The order of the low levels of Be₃¹⁰⁺ (isosceles triangle with apex angle 120°, R = 1.25 bohr)

Two electrons move in the continuum around fixed nuclei: Be(1) and Be(3) are each a distance R from Be(2), at an angle of 120°, where R = 1.25. In atomic units Ĥ = h₁ + h₂ + 1/r₁₂, with h = −∇²/2 − 4/r_Be(1) − 4/r_Be(2) − 4/r_Be(3). Energies omit the nuclear repulsion, 2·16/1.25 + 16/2.165 ≈ 32.990. The point group is C2v, with Be(1) at (0, 1.08, −0.21), Be(2) at (0, 0, 0.42) and Be(3) at (0, −1.08, −0.21). Levels are numbered 1¹A₁, 2¹A₁, … in each sector. How much of their order can be proved?

Bounds are rounded outwards (lower ones down, upper ones up). Gaps come from the printed numbers.

The states of h below −4.63 are counted by the eigenvalues above 1 of its Birman–Schwinger kernel. Expanding that in 1518 Sturmians, with a bound on the rest, shows that eigenvalue number 16 is at most 0.97, so there are only 15: 7×a₁ + 4×b₂ + 3×b₁ + a₂. Gaussian orbitals |i⟩ approximate those, and 5×a₁ + 2×b₁ + 4×b₂ + a₂ more allow for correlation. Bounds on their residuals prove h ≥ Σ eᵢ|i⟩⟨i| − 4.63(1 − P), where P projects on all 27. These are the main ones used below, with their radius about the centre of charge, their mean inverse distance from each kind of centre (which shows where they sit) and their e:

orbital | √⟨r²⟩ | ⟨1/r_Be(1)⟩ | ⟨1/r_Be(2)⟩ | e
1a₁ | 0.637 | 0.93 | 3.62 | −14.570
1b₂ | 1.14 | 2.21 | 0.84 | −13.129
2a₁ | 1.11 | 2.12 | 1.27 | −12.909
3a₁ | 0.949 | 0.94 | 1.23 | −7.927
1b₁ | 1.1 | 0.79 | 1.19 | −7.735
2b₂ | 1.1 | 1.01 | 1.32 | −7.438
4a₁ | 1.3 | 0.76 | 1.31 | −6.636

Without repulsion a configuration has its bare energy, the sum of its e. A state with an electron outside P is only known to lie above −14.570 − 4.63 = −19.200, a ceiling on every bound from these orbitals. Bazley's projection restores part of the repulsion: by Cauchy–Schwarz, 1/r₁₂ is at least the operator that is (Q r₁₂ Q)⁻¹ on a set Q of configurations and 0 elsewhere, so that replacement lowers every level. Here Q holds all 729 products, and the true Ĥ in the same space gives upper bounds (15 s). Each gap is relative to the level's distance below the one-electron ion at −14.564.

level | leading configuration (uncertified) | its bare energy | lower | upper | gap
1¹A₁ | (1a₁)² 75% | −14.570 − 14.570 = −29.140 | −27.497 | −27.406 | 0.71%
1³B₂ | 1a₁ 1b₂ 99% | −14.570 − 13.129 = −27.699 | −26.920 | −26.902 | 0.15%
1¹B₂ | 1a₁ 1b₂ 97% | −14.570 − 13.129 = −27.699 | −26.776 | −26.750 | 0.21%
1³A₁ | 1a₁ 2a₁ over 99% | −14.570 − 12.909 = −27.479 | −26.658 | −26.638 | 0.17%
2¹A₁ | 1a₁ 2a₁ 61% | −14.570 − 12.909 = −27.479 | −26.160 | −26.005 | 1.4%
2³B₂ | 1b₂ 2a₁ 99% | −13.129 − 12.909 = −26.038 | −25.504 | −25.487 | 0.16%
3¹A₁ | (1b₂)² 45% | −13.129 − 13.129 = −26.258 | −25.455 | −25.399 | 0.52%
2¹B₂ | 1b₂ 2a₁ 95% | −13.129 − 12.909 = −26.038 | −24.011 | −23.761 | 2.7%
4¹A₁ | (2a₁)² 56% | −12.909 − 12.909 = −25.818 | −23.985 | −23.740 | 2.7%
2³A₁ | 1a₁ 3a₁ 98% | −14.570 − 7.927 = −22.497 | −21.535 | −21.501 | 0.49%
5¹A₁ | 1a₁ 3a₁ 96% | −14.570 − 7.927 = −22.497 | −21.405 | −21.327 | 1.2%
1³B₁ | 1a₁ 1b₁ 98% | −14.570 − 7.735 = −22.305 | −21.346 | −21.316 | 0.44%
1¹B₁ | 1a₁ 1b₁ 97% | −14.570 − 7.735 = −22.305 | −21.239 | −21.173 | 1.0%
3³B₂ | 1a₁ 2b₂ 98% | −14.570 − 7.438 = −22.008 | −20.993 | −20.949 | 0.69%
3¹B₂ | 1a₁ 2b₂ 95% | −14.570 − 7.438 = −22.008 | −20.836 | −20.732 | 1.7%
3³A₁ | 1a₁ 4a₁ 96% | −14.570 − 6.636 = −21.206 | −20.350 | −20.318 | 0.56%

The same calculation puts every other level at −20.257 or above, so exactly 9·1 + 7·3 = 30 states lie lower, counting each level's spin and spatial degeneracy. The proved order is 1¹A₁ < 1³B₂ < 1¹B₂ < 1³A₁ < 2¹A₁ < 2³B₂ < 3¹A₁ < {2¹B₂, 4¹A₁} < 2³A₁ < {5¹A₁, 1³B₁} < 1¹B₁ < 3³B₂ < 3¹B₂ < 3³A₁, with overlapping enclosures in braces.

Separate Temple–Lehmann bounds with correlated Gaussians narrow 1¹A₁ to [−27.41169, −27.411250], 1³B₂ to [−26.902917, −26.902729], 1¹B₂ to [−26.751166, −26.751049], 2¹A₁ to [−26.01515, −26.01443], 3¹A₁ to [−25.40331, −25.40250] and 4¹A₁ to [−23.7584, −23.7565]. That sharpens the order to 1¹A₁ < 1³B₂ < 1¹B₂ < 1³A₁ < 2¹A₁ < 2³B₂ < 3¹A₁ < 2¹B₂ < 4¹A₁ < 2³A₁ < {5¹A₁, 1³B₁} < 1¹B₁ < 3³B₂ < 3¹B₂ < 3³A₁.

Where one configuration makes up at least half of both a triplet and a singlet of the same symmetry, the best of these enclosures test Hund's rule. The means are those of the pure configuration in each spin:

configuration | levels | ⟨r₁₂⟩ | ⟨1/r₁₂⟩ | singlet − triplet | lower level
1a₁ 1b₂ | 1³B₂, 1¹B₂ | 1.38, 1.19 | 0.799, 1.03 | [0.151563, 0.151868] | triplet
1a₁ 2a₁ | 1³A₁, 2¹A₁ | 1.29, 1.15 | 0.834, 1.32 | [0.62285, 0.64357] | triplet
1b₂ 2a₁ | 2³B₂, 2¹B₂ | 2.04, 0.643 | 0.529, 2.32 | [1.476, 1.743] | triplet
1a₁ 3a₁ | 2³A₁, 5¹A₁ | 1.15, 1.06 | 1.02, 1.25 | [0.096, 0.208] | triplet
1a₁ 1b₁ | 1³B₁, 1¹B₁ | 1.15, 1.06 | 1.02, 1.22 | [0.077, 0.173] | triplet
1a₁ 2b₂ | 3³B₂, 3¹B₂ | 1.10, 1.02 | 1.09, 1.36 | [0.113, 0.261] | triplet